One electron on the bare nuclei of C₃H₇NO (SMILES OCC1CN1)

The 12 nuclei of C₃H₇NO are fixed by this idealized Z-matrix, in bohr and degrees:
O1
C2 O1 2.7
C3 C2 2.85 O1 109
C4 C3 2.85 C2 121 O1 125
N5 C4 2.75 C3 59 C2 −105
H6 O1 1.85 C2 105 C3 −45
H7 C2 2.05 O1 108 H6 75
H8 C2 2.05 O1 109 H6 −165
H9 C3 2.05 C2 113 O1 −85
H10 C4 2.05 C3 119 N5 −105
H11 C4 2.05 C3 119 N5 105
H12 N5 1.95 C3 110 C4 105
One nonrelativistic electron in ℝ³ has H = −½Δ − Σ Zᵢ/rᵢ in atomic units. We enclose the deepest levels of this ion, C₃H₇NO³⁹⁺.

Bounds are rounded outwards (lower ones down, upper ones up). Percentages come from the printed numbers.

Near a nucleus Z, the other 11 attract by Φ + U₁ + U₂ + …, where the multipole Uₗ has the angular mean square (Mₗrˡ)²/(2l+1), so M₁ is the field. Its 1s level should be near e = −Z²/2 − Φ. Distances are shown rounded, but all sums use them unrounded.
O1: Φ = 6/2.7 + 6/4.52 + 6/6.83 + 7/5.53 + 1/1.85 + 1/3.86 + 1/3.89 + 1/5.46 + 1/8.61 + 1/7.35 + 1/6.76 ≈ 7.334, so e ≈ −39.334. The fields, 0.82 from C2, 0.29 from C3, 0.29 from H6, 0.23 from N5 and 7 more, combine to M₁ = 1.55; M₂ = 0.342 and M₃ = 0.162.
C2: Φ = 8/2.7 + 6/2.85 + 6/4.96 + 7/4.79 + 1/3.65 + 2×1/2.05 + 1/4.11 + 1/6.71 + 1/5.35 + 1/6.29 ≈ 9.728, so e ≈ −27.728. The fields, 1.1 from O1, 0.74 from C3, 0.31 from N5, 0.24 from C4 and 7 more, combine to M₁ = 1.24; M₂ = 0.301 and M₃ = 0.279.
C3: Φ = 8/4.52 + 2×6/2.85 + 7/2.76 + 1/4.53 + 1/4.05 + 1/4.04 + 1/2.05 + 2×1/4.24 + 1/3.89 ≈ 10.450, so e ≈ −28.450. The fields, 0.92 from N5, 0.74 from C2, 0.74 from C4, 0.39 from O1 and 7 more, combine to M₁ = 1.15; M₂ = 0.424 and M₃ = 0.247.
C4: Φ = 8/6.83 + 6/4.96 + 6/2.85 + 7/2.75 + 1/6.41 + 1/5.07 + 1/6.24 + 1/4.24 + 2×1/2.05 + 1/3.92 ≈ 9.012, so e ≈ −27.012. The fields, 0.93 from N5, 0.74 from C3, 0.24 from C2, 0.24 from H10 and 7 more, combine to M₁ = 1.67; M₂ = 0.402 and M₃ = 0.210.
N5: Φ = 8/5.53 + 6/4.79 + 6/2.76 + 6/2.75 + 1/4.53 + 1/5.34 + 1/6.50 + 1/4.13 + 2×1/4.09 + 1/1.95 ≈ 8.861, so e ≈ −33.361. The fields, 0.79 from C4, 0.79 from C3, 0.26 from H12, 0.26 from C2 and 7 more, combine to M₁ = 1.66; M₂ = 0.340 and M₃ = 0.173.

Cutting space into disjoint balls and their exterior, with Neumann conditions, lowers every level. For a nucleus alone in a ball of radius d, the slopes of hydrogen's regular s and p solutions at Zd give floors, in units of Z²: O (d = 1) has its first two levels above −0.501×64 and −0.159×64; N (d = 0.8) has its first two levels above −0.503×49 and −0.181×49; C (d = 0.9) has its first two levels above −0.504×36 and −0.183×36; H (d = 0.6) has no level under −2.557. In C3's ball the others attract by at most Σ Z/(distance − 0.9) ≈ 8/3.62 + 2×6/1.95 + 7/1.86 + 1/3.63 + 1/3.15 + 1/3.14 + 1/1.15 + 2×1/3.34 + 1/2.99, which rounds up to 14.9. The exterior's potential is harmonic, so it is lowest on some ball's surface. For each ball, here are that attraction, the floors under its first two levels, and the floor under the potential on its surface.
ball | others | first | second | surface
O1 | 10.4 | −42.5 | −20.6 | −18.4
C2 | 13.8 | −32.0 | −20.4 | −20.5
C3 | 14.9 | −33.1 | −21.5 | −21.6
C4 | 12.7 | −30.9 | −19.3 | −19.4
N5 | 11.8 | −36.5 | −20.7 | −20.6
H6 (the worst H) | 13.9 | −16.5 | – | −15.6
So at most 5 levels lie under ρ = −21.6, set by C3's surface, and the ground energy is at least −42.5, against −800 for the united atom.

With that count, Temple's lower bound lies about σ²/(−21.6 − e) under the energy of a trial function with variance σ². A plain 1s has σ² ≈ M₁²/Z² + 9M₂²/2Z⁴ + 45M₃²/Z⁶. The factor 1 + Σ Uₗ(1/(lZ²) + r/((l+1)Z)), over l ≤ L, cancels those multipoles and gains about 9M₁²/4Z⁴ + 15M₂²/2Z⁶ + 525M₃²/8Z⁸.
O1: σ² ≈ 1.55²/64 + 0.342²/910 + 0.162²/5825 ≈ 0.038, and with every remainder bounded it is at most 0.038, costing 0.038/17.7 = 0.0021. Polarizing gains 0.0013 + 3.3×10⁻⁶ + 1.0×10⁻⁷, and leaves σ² ≤ 0.00019, 2.0×10⁻⁵, 1.4×10⁻⁵ for L = 1, 2, 3.
C2: σ² ≈ 1.24²/36 + 0.301²/288 + 0.279²/1037 ≈ 0.043, and with every remainder bounded it is at most 0.044, costing 0.044/6.13 = 0.0072. Polarizing gains 0.0027 + 1.5×10⁻⁵ + 3.0×10⁻⁶, and leaves σ² ≤ 0.00051, 0.00018, 7.6×10⁻⁵ for L = 1, 2, 3.
C3: σ² ≈ 1.15²/36 + 0.424²/288 + 0.247²/1037 ≈ 0.037, and with every remainder bounded it is at most 0.038, costing 0.038/6.85 = 0.0055. Polarizing gains 0.0023 + 2.9×10⁻⁵ + 2.4×10⁻⁶, and leaves σ² ≤ 0.00078, 0.00013, 5.3×10⁻⁵ for L = 1, 2, 3.
C4: σ² ≈ 1.67²/36 + 0.402²/288 + 0.210²/1037 ≈ 0.078, and with every remainder bounded it is at most 0.079, costing 0.079/5.41 = 0.015. Polarizing gains 0.0048 + 2.6×10⁻⁵ + 1.7×10⁻⁶, and leaves σ² ≤ 0.0013, 0.00028, 0.00022 for L = 1, 2, 3.
N5: σ² ≈ 1.66²/49 + 0.340²/534 + 0.173²/2614 ≈ 0.056, and with every remainder bounded it is at most 0.057, costing 0.057/11.8 = 0.0048. Polarizing gains 0.0026 + 7.4×10⁻⁶ + 3.4×10⁻⁷, and leaves σ² ≤ 0.00041, 7.0×10⁻⁵, 5.5×10⁻⁵ for L = 1, 2, 3.

Lehmann's method treats the 5 functions together: if (H−λ)(H−ρ) is negative on the span of m of them, m levels lie between λ and ρ. Terms between sites are bounded by Cauchy–Schwarz. This and Ritz's upper bounds take 0.6 s of interval arithmetic. The table has each level's enclosure without polarization, its widths before rounding as L grows, and the best enclosure.
level | near | L=0 | widths at L=1, 2, 3 | best | width/Φ
1 | O1 | [−39.3363, −39.3340] | 1×10⁻⁵, 1×10⁻⁶, 7×10⁻⁷ | [−39.3353934, −39.3353926] | 1×10⁻⁵%
2 | N5 | [−33.3656, −33.3607] | 3×10⁻⁵, 5×10⁻⁶, 4×10⁻⁶ | [−33.363337, −33.363332] | 6×10⁻⁵%
3 | C3 | [−28.4556, −28.4500] | 0.0001, 2×10⁻⁵, 8×10⁻⁶ | [−28.452361, −28.452352] | 9×10⁻⁵%
4 | C2 | [−27.7348, −27.7276] | 8×10⁻⁵, 3×10⁻⁵, 1×10⁻⁵ | [−27.73036, −27.73034] | 0.0002%
5 | C4 | [−27.027, −27.011] | 0.0002, 5×10⁻⁵, 4×10⁻⁵ | [−27.01675, −27.01670] | 0.0006%

The C levels spread over at least 1.43, from C3 up to C4. To more digits C4's e is in [−27.0118150, −27.0118149], so level 5 lies between 0.00488 and 0.00494 below it. The balls' −42.5 was 8.0% too low.